Lowest energy at 6 flux quanta per cell in a square lattice with plane group p4mm

A spinless charge in the infinite plane has H = (−i∇ − A)² + V, with

V = −0.3 C₁ + 0.2 C₂
C₁ = cos x cos y
C₂ = cos 2x cos y + cos x cos 2y

Lengths are in units of a/2π and energies of (2πħ/a)²/2m, for a square of side a. Reciprocal vectors G = (h, j) have integer entries, and |G|² = h² + j². The field B = curl A is uniform, and B times the cell's area is 2π × 6. Bound the bottom E₀ of the spectrum.

Bounds are rounded outwards (lower ones down, upper ones up) unless marked ≈, and the factors exp(−X/2) and √(1 − exp(−X)) below are rounded up. Percentages come from the printed numbers.

The cell's area is 4π², so B ≈ 0.9549297, and without V the Landau levels are (2n + 1)B. Term by term, V ≥ v = −(0.3×1 + 0.2×2) = −0.7. Hence E₀ ≥ B + v ≥ 0.254. By the diamagnetic inequality, E₀ is also at least its value with no field, which plane waves put above −0.016. To mix the two, let K = (−i∇ − A)² ≥ B and write H = 0.8K + (0.2K + V). The bracket is at least the bottom of −0.2∇² + V, which plane waves put above −0.118. So E₀ ≥ 0.8B − 0.118 ≥ 0.645, better than either.

Let P project on the lowest Landau level. It turns a wave exp(iG·r) into exp(−X/2) times a unitary, with X = |G|²/2B. These are the waves of V and V²:

wave | G² | sum of coefficients' sizes ≤ | X | exp(−X/2) ≤
C₁ | 2 | 1 | 1.047 | 0.593
C₂ | 5 | 2 | 2.618 | 0.271
C₃ = cos x + cos y | 1 | 2 | 0.524 | 0.770
C₄ = cos 2x + cos 2y | 4 | 2 | 2.094 | 0.351
C₅ = cos 2x cos 2y | 8 | 1 | 4.19 | 0.124
C₆ = cos 3x + cos 3y | 9 | 2 | 4.71 | 0.095
C₇ = cos 3x cos y + cos x cos 3y | 10 | 2 | 5.24 | 0.073
C₈ = cos 3x cos 2y + cos 2x cos 3y | 13 | 2 | 6.81 | 0.034
C₉ = cos 4x + cos 4y | 16 | 2 | 8.38 | 0.016
C₁₀ = cos 3x cos 3y | 18 | 1 | 9.425 | 0.009
C₁₁ = cos 4x cos 2y + cos 2x cos 4y | 20 | 2 | 10.5 | 0.006

So ‖PVP‖ ≤ 0.3×0.593 + 0.4×0.271 = 0.2863. Each wave leaks out of the level with amplitude √(1 − exp(−X)), so the squared coupling to higher levels is at most (0.3×0.806 + 0.4×0.963)² ≤ 0.394. It's also at most ‖PV²P‖, and
V² = 0.0425 + 0.02 C₁ − 0.03 C₂ − 0.03 C₃ + 0.0325 C₄ + 0.0225 C₅ − 0.03 C₆ + 0.02 C₇ − 0.03 C₈ + 0.01 C₉ + 0.02 C₁₀ + 0.01 C₁₁
makes that at most 0.0425 + 0.02×0.593 + 0.06×0.271 + 0.06×0.77 + 0.065×0.351 + 0.0225×0.124 + 0.06×0.095 + 0.04×0.073 + 0.06×0.034 + 0.02×0.016 + 0.02×0.009 + 0.02×0.006 ≤ 0.154. The two blocks of H are at least B − 0.2863 ≥ 0.6686 and 3B + v ≥ 2.1647. The 2×2 matrix with that diagonal and squared coupling 0.154 gives E₀ ≥ 0.571, which is no improvement. From above, the level's Gaussian state damps each wave by exp(−X). Centred at (1, 1)π, where C₁ ≈ 1.00 and C₂ ≈ −2.00, it gives E₀ ≤ 0.821.

The unitaries for (1, 0) and (0, 1) commute up to exp(±2πi × 1/6), so they reduce to 6×6 clock and shift matrices, times phases exp(iθ₁) and exp(iθ₂). Now let P keep N levels. At each θ, Ritz's method gives an upper bound. Any E < (2N + 1)B + v is a lower one if no eigenvalue falls below it on subtracting [PV²P − (PVP)²]/[(2N + 1)B + v − E] (Schur). The best state's energy is stationary in θ, so a grid of half-spacing δ misses it by at most ½Σ|V(G)|(|h| + |j|)²δ² ≈ 2.40δ², an allowance that the lower bounds include.

N | (2N + 1)B + v | E₀ ≥ | E₀ ≤ | width/(B − E₀) | allowance for θ | time
1 | 2.16 | 0.759 | 0.812 | 32% | 0.00023 | 2.9 s
2 | 4.07 | 0.782 | 0.798 | 9.5% | 0.00023 | 3.8 s
4 | 7.89 | 0.7869 | 0.7884 | 0.89% | 2.5×10⁻⁵ | 7.5 s
8 | 15.53 | 0.787094 | 0.787126 | 0.019% | 2.5×10⁻⁵ | 17 s

So 0.787094 ≤ E₀ ≤ 0.787126, and the lattice lowers the energy by between 0.167803 and 0.167836. The lowest level's upper bound alone finds 85% of the proved 0.167803. At other fields:

flux quanta | B | E₀ | B − E₀
0 | 0 | [−0.016, −0.015] | [0.015, 0.016]
3 | 0.4775 | [0.388, 0.390] | [0.087, 0.090]
6 | 0.9549297 | [0.787094, 0.787126] | [0.167803, 0.167836]
12 | 1.9099 | [1.607, 1.608] | [0.301, 0.303]